Effective mass along ∇x from the ground state's density, in a body-centred orthorhombic lattice with space group Imma

In the infinite continuum, H = −∇² + (∇²√ρ)/√ρ has ground state √ρ, where

ρ = 1 − 0.4 C₁ − 0.6 C₂
C₁ = cos x cos z
C₂ = cos x sin y sin 2z

The coordinates are the phases of the reciprocal basis vectors, in which ∇² = ∂x² + 1.5∂y² + 0.5∂z². For small k along ∇x the lowest band is φ|k|². Bound φ = m/m*, which is also a mean-field condensate's superfluid fraction at this density.

Bounds are rounded outwards (lower ones down, upper ones up). Percentages come from the printed numbers.

For periodic u, the state √ρ exp(iκ(x + u)) has energy κ²J, where J = ⟨ρ|∇(x + u)|²⟩ is a mean over the cell. The best u is exact to order κ², so φ = min J. Subdividing the cell proves 0.1 ≤ ρ ≤ 1.9, so φ ≥ 0.1. By Cauchy–Schwarz, any conserved current also gives a lower bound. A uniform one gives φ ≥ 1/⟨1/ρ⟩ ≥ 0.87, and straight streamlines (Leggett) the mean of each line's harmonic mean, φ ≥ 0.90. At fixed x, ρ averages to 1, so no u(x) improves on φ ≤ 1.

Any u has a residual r = ∇·ρ∇(x + u), and correcting it would lower J by exactly ⟨r (−∇·ρ∇)⁻¹ r⟩. Replacing ρ there by its extremes puts the minimum between J − R/0.1 and J − R/1.9, where R = ⟨r (−∇²)⁻¹ r⟩. These nine waves are needed, with −∇²f = tf:

wave | t | mean square
f₁ = sin x cos z | 1.5 | 1/4
f₂ = sin x sin y sin 2z | 4.5 | 1/8
f₃ = sin 2x | 4 | 1/2
f₄ = sin 2x sin y sin z | 6 | 1/8
f₅ = sin 2x cos 2z | 6 | 1/4
f₆ = sin 2x cos 2y | 10 | 1/4
f₇ = sin 2x sin y sin 3z | 10 | 1/8
f₈ = sin 2x cos 4z | 12 | 1/4
f₉ = sin 2x cos 2y cos 4z | 18 | 1/8

∇x·∇C₁ = −f₁ and ∇x·∇C₂ = −f₂. So u = 0 has r = 0.4 f₁ + 0.6 f₂ and R = 0.4²×(1/4)/1.5 + 0.6²×(1/8)/4.5 ≈ 0.036667, giving 0.633 ≤ φ ≤ 0.981, which gains nothing from below. Next vary u in f₁ and f₂.

−∇·(C₁∇f₁) = (1/2) f₃ + (3/4) f₅
−∇·(C₂∇f₁) = (3/8) f₄ + (7/8) f₇
−∇·(C₁∇f₂) = (9/8) f₄ + (13/8) f₇
−∇·(C₂∇f₂) = (1/4) f₃ − (5/8) f₆ − (3/4) f₈ + (9/8) f₉

With coefficients c₁ and c₂, J = 1 − 0.2 c₁ − 0.15 c₂ + 0.375 c₁² + 0.5625 c₂². Near its minimum, u = 0.27 f₁ + 0.13 f₂ has J ≈ 0.9633 and
r = −0.005 f₁ + 0.015 f₂ + 0.0735 f₃ + 0.11925 f₄ + 0.081 f₅ − 0.04875 f₆ + 0.22625 f₇ − 0.0585 f₈ + 0.08775 f₉.
Then R ≈ 0.00208 (its largest parts being 32% from f₃, 31% from f₇ and 14% from f₄), so 0.942 ≤ φ ≤ 0.963. The best u has the symmetry of ∇x·∇ρ, and all such waves up to a cutoff give:

symmetrized waves in u | J ≤ | φ ≥ | φ ≤ | width/(1 − φ) | time
3 with t ≤ 4.5 | 0.963 | 0.947 | 0.962 | 38% | 1 ms
7 with t ≤ 7.5 | 0.9621 | 0.9522 | 0.9616 | 24% | 1 ms
17 with t ≤ 13.5 | 0.9610 | 0.9591 | 0.9609 | 4.6% | 1 ms
38 with t ≤ 24.5 | 0.96075 | 0.96038 | 0.96073 | 0.89% | 1 ms
88 with t ≤ 42 | 0.960687 | 0.960634 | 0.960685 | 0.13% | 2 ms
195 with t ≤ 73.5 | 0.9606774 | 0.9606716 | 0.9606771 | 0.014% | 5 ms
437 with t ≤ 126 | 0.96067618 | 0.96067576 | 0.96067616 | 0.0010% | 12 ms

So 1.04093350 ≤ m*/m ≤ 1.04093394. Second order in ρ − 1 gives 1 − 0.036667, which is provably too high, by about 6.8% of 1 − φ. Along ∇y, φ lies in [0.9835, 0.9836], so that direction is lighter. Along ∇z, φ lies in [0.9631, 0.9632], so that direction is lighter.

Changing the modulation gives:

ρ | second order | certified φ
1 − 0.2 C₁ − 0.3 C₂ | 0.9908 | [0.9906, 0.9907]
1 − 0.6 C₂ | 0.9900 | [0.9897, 0.9898]
1 − 0.4 C₁ | 0.9733 | [0.9726, 0.9727]